An off-centre donor in a parabolic well

The confinement has ω_z = 2. In effective atomic units and without spin, H = ½p² + 2(z − 2)² − 1/r. Enclose E, the lowest level with L_z = m = 0, in the 3D continuum.

Bounds, including intermediate ones, are rounded outwards (lower ones down, upper ones up). Gaps and percentages come from the printed numbers.

Expanded, H = H₀ − 1/r with H₀ = ½p² + 2z² − 8z + 8. Its spectrum in the sector starts at E₀ = 0.5·2 = 1.

Dropping the harmonic terms leaves the Coulomb level n = 1, so E ≥ −1/2. Giving 0.36p² to the attraction puts its level n = 1 at −0.5/0.72. Then H₀ − 0.36p² starts at 1·√0.28 ≥ 0.5291. Together, E ≥ −0.1654. From above, the trial function e^(−λr) with nℓ = 1s has ⟨H⟩ = 0.5λ² − λ + 8 + 2/λ², and λ = 1.7 gives E ≤ 8.4371.

To prove E ≥ ε, show that H − ε has no negative eigenvalue. For a share t of the kinetic energy, write H − ε = [t(p² + λ²)/2 − 1/r] + W. The bracket is diagonal in the Sturmians, which are Coulomb functions with the common exponent λ and ⟨1/r⟩ = 1. Its entries are tλn − 1, with n = radial nodes + ℓ + 1, so only the first few are negative. If W ≥ 0, then W ≥ WP(PWP)⁻¹PW for any projector P (Aronszajn), and with P on a few Sturmians that leaves a finite matrix. For one function φ, with w = ⟨s, Wφ⟩ on each Sturmian s, the determinant changes sign, so that one negative eigenvalue is lifted, if ⟨φ, Wφ⟩ + Σw²/(tλn − 1) < 0. Sturmians left out of a table have w = 0.

Take t = 0.48, λ = 1.5 and ε = 0.18. Then H₀ − 0.24p² starts at 1·√0.52 ≥ 0.72111. That is at least ε + tλ²/2 = 0.72, so W ≥ 0. For the single Sturmian φ with nℓ = 1s,
  Wφ = [0.78/r + 6.695 + 2z² − 8z]φ.
The table has each operator's element between s and φ at λ = 1. By scaling, w is their sum with the weights 6.695/1.5 ≈ 4.4633, 2/1.5³ ≈ 0.59259 and −8/1.5² ≈ −3.5556, plus 0.78 for s = φ.
s (nℓ) | overlap | z² | z | w | tλn − 1 | w²/(tλn − 1)
1s | 1 | 1 | 0 | 5.836 | −0.28 | −121.6
2s | −√2/2 | −3√2/2 | 0 | −4.413 | 0.44 | 44.26
2p | 0 | 0 | √2 | −5.028 | 0.44 | 57.46
3s | 0 | √3 | 0 | 1.026 | 1.16 | 0.9075
3p | 0 | 0 | −√2/2 | 2.514 | 1.16 | 5.448
3d | 0 | √6 | 0 | 1.452 | 1.16 | 1.818
4s | 0 | −1/2 | 0 | −0.2963 | 1.88 | 0.047
4d | 0 | −1 | 0 | −0.5926 | 1.88 | 0.1868
The last column and ⟨φ, Wφ⟩ = 5.836 add up to −5.6 < 0. That lifts the bracket's only negative entry, so E ≥ 0.18.

Now P takes all Sturmians with n ≤ N. The upper bound is Rayleigh–Ritz's in the same shells, with its own λ, and both are checked in interval arithmetic.
N | functions | λ | t | lower | upper | gap/binding | seconds, given λ
1 | 1 | 1.5 | 0.48 | 0.18 | 8.5 | 30 | 0.03
2 | 3 | 2 | 0.22 | 0.44 | 3.0 | 9.2 | 0.03
3 | 6 | 1.9 | 0.18 | 0.58 | 1.45 | 3.1 | 0.03
5 | 15 | 1.9 | 0.155 | 0.630 | 1.03 | 1.4 | 0.03
7 | 28 | 1.5 | 0.21 | 0.652 | 0.84 | 0.67 | 0.03
10 | 55 | 2 | 0.126 | 0.677 | 0.750 | 0.26 | 0.06
14 | 105 | 3 | 0.059 | 0.704 | 0.7285 | 0.088 | 0.06
20 | 210 | 4 | 0.033 | 0.7177 | 0.72238 | 0.017 | 0.2
28 | 406 | 4 | 0.0327 | 0.72108 | 0.721493 | 0.0015 | 1
36 | 666 | 4 | 0.0327 | 0.721397 | 0.721442 | 1.6e-4 | 4
The binding energy obeys 0.278558 ≤ E₀ − E ≤ 0.278603, and relative gaps use its lower end. The earlier lower bounds fall short of the best upper one by 438% (free atom), 318% (shared kinetic energy) and 194% (one-function projection).

Keeping only the lowest angular momenta, at N = 20 and the same λ, with t searched afresh:
max ℓ | its weight in ψ at N = 36 (uncertified) | lower | upper
0 | 0.3163 | −0.11 | 8.4
1 | 0.3999 | 0.27 | 2.5
2 | 0.1079 | 0.45 | 1.10
3 | 0.0695 | 0.55 | 0.91
4 | 0.0507 | 0.625 | 0.86

The best Ritz function's moments (uncertified), with the first trial's in brackets, are ⟨1/r⟩ ≈ 0.361 (1.70), ⟨x² + y²⟩ ≈ 6.66 (0.692), ⟨z²⟩ ≈ 4.14 (0.346) and ⟨z⟩ ≈ 1.97 (0).

Varying the offset, which leaves E₀ the same:
offset | binding at least | at most
0.2 | 0.82554 | 0.82555
1.2 | 0.42361 | 0.42364
2 | 0.27855 | 0.27861
2.6 | 0.2261 | 0.2277